Ground-state bootstrap of a loop of three Josephson junctions

Superconducting islands 1 and 2 and the ground, 0, are joined by the junctions 1–0 (two pairs at a time), 1–2 (flux phase π) and 2–0. A junction of the default area, 1, has capacitance C and Josephson energy 1, in units of e²/2C. A further capacitance 0.5C joins each of 1–0 and 2–0. H = 4nᵀc⁻¹n + V, where c is the capacitance matrix in units of C, nⱼ = −i ∂/∂φⱼ counts Cooper pairs, with no cut-off, and
  V = −cos φ₂ − cos 2φ₁ + cos(φ₁ − φ₂).
Bound the ground energy E₀ on both sides.

Bounds, including derived ones, are rounded outwards (lower ones down, upper ones up). Gaps and growth factors come from the printed numbers.

Here c = [2.5, −1; −1, 2.5], so the charging energy is (40n₁² + 32n₁n₂ + 40n₂²)/21. The ground state is invariant under (φ₁, φ₂) → (−φ₁, −φ₂). For an angle θ, write i[H, θ] = 2κm with [θ, m] = i, and V′ = i[m, V]. The stationarity of m sin tθ is the recursion 2κt⟨m cos tθ m⟩ = ⟨V′ sin tθ⟩ − ½κt³⟨cos tθ⟩. For instance, at t = 1:
  θ = 2φ₁: κ = 160/21, m = 0.5n₁ + 0.2n₂, V′ = 0.2 sin φ₂ + sin 2φ₁ − 0.3 sin(φ₁ − φ₂)
    ⟨m cos θ m⟩ = (210 − 1600⟨cos 2φ₁⟩ − 63⟨cos(φ₁ + φ₂)⟩ − 42⟨cos(2φ₁ + φ₂)⟩ + 42⟨cos(2φ₁ − φ₂)⟩ − 210⟨cos 4φ₁⟩ + 63⟨cos(3φ₁ − φ₂)⟩)/6400
  θ = φ₁ − φ₂: κ = 16/7, m = 0.5n₁ − 0.5n₂, V′ = −0.5 sin φ₂ + sin 2φ₁ − sin(φ₁ − φ₂)
    ⟨m cos θ m⟩ = (−14 + 7⟨cos φ₁⟩ + 14⟨cos(φ₁ + φ₂)⟩ − 32⟨cos(φ₁ − φ₂)⟩ − 7⟨cos(φ₁ − 2φ₂)⟩ − 14⟨cos(3φ₁ − φ₂)⟩ + 14⟨cos(2φ₁ − 2φ₂)⟩)/128
  θ = φ₂: κ = 40/21, m = 0.4n₁ + n₂, V′ = sin φ₂ + 0.8 sin 2φ₁ + 0.6 sin(φ₁ − φ₂)
    ⟨m cos θ m⟩ = (105 − 63⟨cos φ₁⟩ − 200⟨cos φ₂⟩ − 105⟨cos 2φ₂⟩ − 84⟨cos(2φ₁ + φ₂)⟩ + 84⟨cos(2φ₁ − φ₂)⟩ + 63⟨cos(φ₁ − 2φ₂)⟩)/800

For a real periodic F, H is the local energy ε = (H exp F)/exp F plus a positive form in the operators ∂ⱼ − ∂ⱼF. Take
  F = 0.36 cos φ₂ + 0.12 cos 2φ₁ − 0.29 cos(φ₁ − φ₂)
  ∂₁F = −0.24 sin 2φ₁ + 0.29 sin(φ₁ − φ₂)
  ∂₂F = −0.36 sin φ₂ − 0.29 sin(φ₁ − φ₂)
  ε = (−2401 + 1044 cos φ₁ − 2750 cos φ₂ − 750 cos 2φ₁ + 696 cos(φ₁ + φ₂) + 2950 cos(φ₁ − φ₂) + 1080 cos 2φ₂ + 576 cos(2φ₁ + φ₂) − 576 cos(2φ₁ − φ₂) − 1044 cos(φ₁ − 2φ₂) + 480 cos 4φ₁ − 696 cos(3φ₁ − φ₂) + 841 cos(2φ₁ − 2φ₂))/8750
A sum of squares proves ε ≥ −0.96, so E₀ ≥ −0.96. With more harmonics,
  F = −0.13 cos φ₁ + 0.43 cos φ₂ + 0.1 cos 2φ₁ − 0.32 cos(φ₁ − φ₂) − 0.01 cos 2φ₂ + 0.01 cos(φ₁ − 2φ₂)
  ε = (−18271 − 2112 cos φ₁ − 10560 cos φ₂ − 11655 cos 2φ₁ + 1220 cos(φ₁ + φ₂) + 15648 cos(φ₁ − φ₂) + 5271 cos 2φ₂ − 2600 cos 3φ₁ + 3440 cos(2φ₁ + φ₂) − 944 cos(2φ₁ − φ₂) + 64 cos(φ₁ + 2φ₂) − 4960 cos(φ₁ − 2φ₂) − 860 cos 3φ₂ + 2000 cos 4φ₁ − 3840 cos(3φ₁ − φ₂) − 160 cos(2φ₁ + 2φ₂) + 6278 cos(2φ₁ − 2φ₂) + 1072 cos(φ₁ − 3φ₂) + 20 cos 4φ₂ + 40 cos(3φ₁ − 2φ₂) − 576 cos(2φ₁ − 3φ₂) − 32 cos(φ₁ − 4φ₂) + 17 cos(2φ₁ − 4φ₂))/52500
Now ε ≥ −0.81, so E₀ ≥ −0.81.

At level L, an operator O combines products of up to L of V's exponentials, and of up to L − 1 with one nⱼ. Every state has ⟨O†O⟩ ≥ 0, and the ground state is stationary and has ⟨O†[H, O]⟩ ≥ 0 too. The least and greatest ⟨H⟩ that they allow bound E₀, by exactly checked semidefinite duals. The gap is from the lower bound to the best trial energy, relative to the energy gained from V, −E₀ ≈ 0.540.

L | operators | lower, from ⟨O†O⟩ alone | lower | upper | gap | seconds
1 | 9 | −0.983 | −0.708 | none | 0.31 | 0.08
2 | 39 | −0.552 | −0.5418 | 0.979 | 0.0030 | 0.6
3 | 103 | −0.54046 | −0.54015406 | 0.164 | 3.3×10⁻⁷ | 16

Trial states give E₀ ≤ −0.386 (a product state) and E₀ ≤ −0.54015388 (all |nⱼ| ≤ 15). The bootstrap's upper bound can't pass about −0.36, the ground energy with n shifted by (0.5, 0), whose commutators are the same. With constraints left out at level 2:

restriction | lower | distance from the best trial energy grows by
no exponential multiplies an nⱼ | −0.559 | ×11
⟨O†[H, O]⟩ ≥ 0 only at level 1, stationarity kept | −0.551 | ×6.6
no product of two exponentials | −0.590 | ×30
no new operator uses 2φ₁ | −0.561 | ×13
no new operator uses φ₂ | −0.585 | ×27

The constraints bound other means too. The last two columns are uncertified.

mean of | certified at level 2, with ⟨H⟩ ≤ the trial energy | an optimum of ⟨O†O⟩ ≥ 0 at level 1 | product state
cos 2φ₁ | [0.150, 0.170] | 0.34 | 0.16
cos(φ₁ − φ₂) | [−0.457, −0.419] | −0.58 | −0.19
cos φ₂ | [0.466, 0.506] | 0.60 | 0.52
n₁² | [0.142, 0.168] | 0.16 | 0.098
n₁n₂ | [−0.091, −0.077] | −0.078 | 0 within 10⁻⁴
n₂² | [0.185, 0.210] | 0.18 | 0.16

O = −sin φ₂ + 0.3 sin(φ₁ − φ₂) has zero mean, ⟨O[H, O]⟩ ≤ 1.006 and ⟨O²⟩ ≥ 0.418, so E₁ − E₀ ≤ 2.407 (diagonalization gives 1.501). Second-order perturbation theory gives −0.54688, which is provably too low.